One biased qubit and two modes with transverse coupling

With Pauli matrices X, Y, Z and untruncated oscillators a and b, in units of a's quantum,
H = 0.25(X + Z) + a†a + 2b†b + X(a + a†) + 0.6X(b + b†).
Bound the ground energy E from below, by sums of squares and by constraints on the ground state's moments.

Bounds are rounded outwards (lower ones down, upper ones up). Gaps and percentages come from the printed numbers, unless stated otherwise.

H is real. A Ritz state with up to 12 quanta gives E ≤ −1.44620166, which is S ≈ 1.09 below the uncoupled level at −0.354. Dropping the squares A†A with A = X + a and 2A†A with A = 0.3X + b leaves −1.18 + 0.25(X + Z), so E ≥ −1.5336, a gap of 0.080 S.

Any other squares A†A may be dropped too, if what remains acts on the qubit alone. Letting A combine a, a†, b, b† and qubit operators of the same symmetry gives −1.4600, closing 84% of that gap. Further terms in A, the best pair first, with the runners-up in brackets:
Za and Za†: −1.4551, 90% closed (in their place, the pair with Xa would reach about −1.4561 and that with Zb −1.4593).
iYa and iYa†: −1.4478, 98% closed (in their place, the pair with Xa would reach about −1.4493 and that with Xb −1.4537).

Pruned and rounded, such a certificate is H = R + Σ Qᵢⱼvᵢ†vⱼ, with Q positive semidefinite and given by its lower triangle:
v = (X, iY, Z, a, a†, b),
Q = [1.19; −0.125, 0.146; −0.031, 0.125, 0.115; 0.974, −0.046, 0.041, 0.985; 0.026, −0.046, −0.041, 0, 0.015; 0.6, 0, 0, 0, 0, 2].
Expanding reproduces H's terms with oscillators, here up to adjoints:
Xa: 0.974 + 0.026 = 1
Xb: 0.6
a†a: 0.985 + 0.015 = 1
b†b: 2
iYa: 0.046 − 0.046 = 0
Za: 0.041 − 0.041 = 0
What remains is R = −1.466, so E ≥ −1.466. This short version closes 77% of the first gap.

Allowing every A that is linear in the oscillators is the same as minimizing ⟨H⟩ over moments of degree 2 with all ⟨A†A⟩ ≥ 0, and gives −1.4475. An eigenstate also has ⟨[H, O]⟩ = 0, which that optimum violates. Of the most violated cases, these four gain most, with shares from unrounded bounds:
[H, Za] = −iY − 0.5iYa − Za − 2i(Ya² + Ya†a) − 1.2i(Yab + Yb†a) has the mean 0.045. Imposed alone, it closes 19% of what is left.
[H, iYa] = −Z + 0.5(Xa − Za) − iYa − 2(Za² + Za†a) − 1.2(Zab + Zb†a) has the mean 0.046. Imposed alone, it closes 4.5% of what is left.
[H, Zb] = −0.6iY − 0.5iYb − 2Zb − 2i(Yab + Ya†b) − 1.2i(Yb² + Yb†b) has the mean 0.015. Imposed alone, it closes 2.3% of what is left.
[H, Xa] = −1 − Xa + 0.5iYa has the mean 0.0051. Imposed alone, it closes 2.0% of what is left.
A ground state has ⟨O†[H, O]⟩ ≥ 0 as well, since O cannot lower its energy. The cases that limit the fourth moments are
O = a²: ⟨2Xa†²a + 2a†²a²⟩ ≤ 0.
O = ab: ⟨0.6Xa†b†a + Xa†b†b + 3a†b†ab⟩ ≤ 0.
O = b²: ⟨1.2Xb†²b + 4b†²b²⟩ ≤ 0.

In the table O runs over the products whose commutator fits the degree, and ⟨Oᵢ†[H, Oⱼ]⟩ is a positive matrix.
constraints | moments | lower bound | gap/S | time
degree 2: squares | 32 | −1.4475 | 0.0012 | 8 ms
and [H, O] | 32 | −1.44639 | 1.7e-4 | 10 ms
and O†[H, O] | 32 | −1.44639 | 1.7e-4 | 30 ms
degree 4: squares alone | 145 | −1.4475 | 0.0012 | 50 ms
and O†[H, O] for O = a², ab, b² | 145 | −1.44641 | 1.9e-4 | 40 ms
and [H, O] | 145 | −1.446231 | 2.7e-5 | 50 ms
and O†[H, O] | 145 | −1.44620235* | 6.3e-7 | 0.1 s
*Proved, but the solver was too inaccurate to tell whether these constraints give more.
Squares of degree 4 alone gain nothing, as their quartic terms cannot cancel. The solver's residuals are bounded with the ground state's ‖aᵏψ‖ ≤ 1 and ‖bᵏψ‖ ≤ 0.3ᵏ, which follow from taking those powers for O. Maximizing ⟨H⟩ under the last row's constraints gives E ≤ −1.4462002 with no trial state.

With ⟨H⟩ held below the Ritz bound, the sixth row encloses these moments of the equal mixture of ground states:
moment | first row's optimum (uncertified) | proved
⟨X⟩ | −0.973 | [−0.9854, −0.9844]
⟨Z⟩ | −0.139 | [−0.1297, −0.1290]
⟨Xa⟩ | −0.982 | [−0.9831, −0.9826]
⟨Xb⟩ | −0.296 | [−0.2962, −0.2961]
⟨a²⟩ | 0.982 | [0.9826, 0.9831]
⟨a†a⟩ | 0.974 | [0.9764, 0.9772]
⟨b†b⟩ | 0.088 | [0.0882, 0.0884]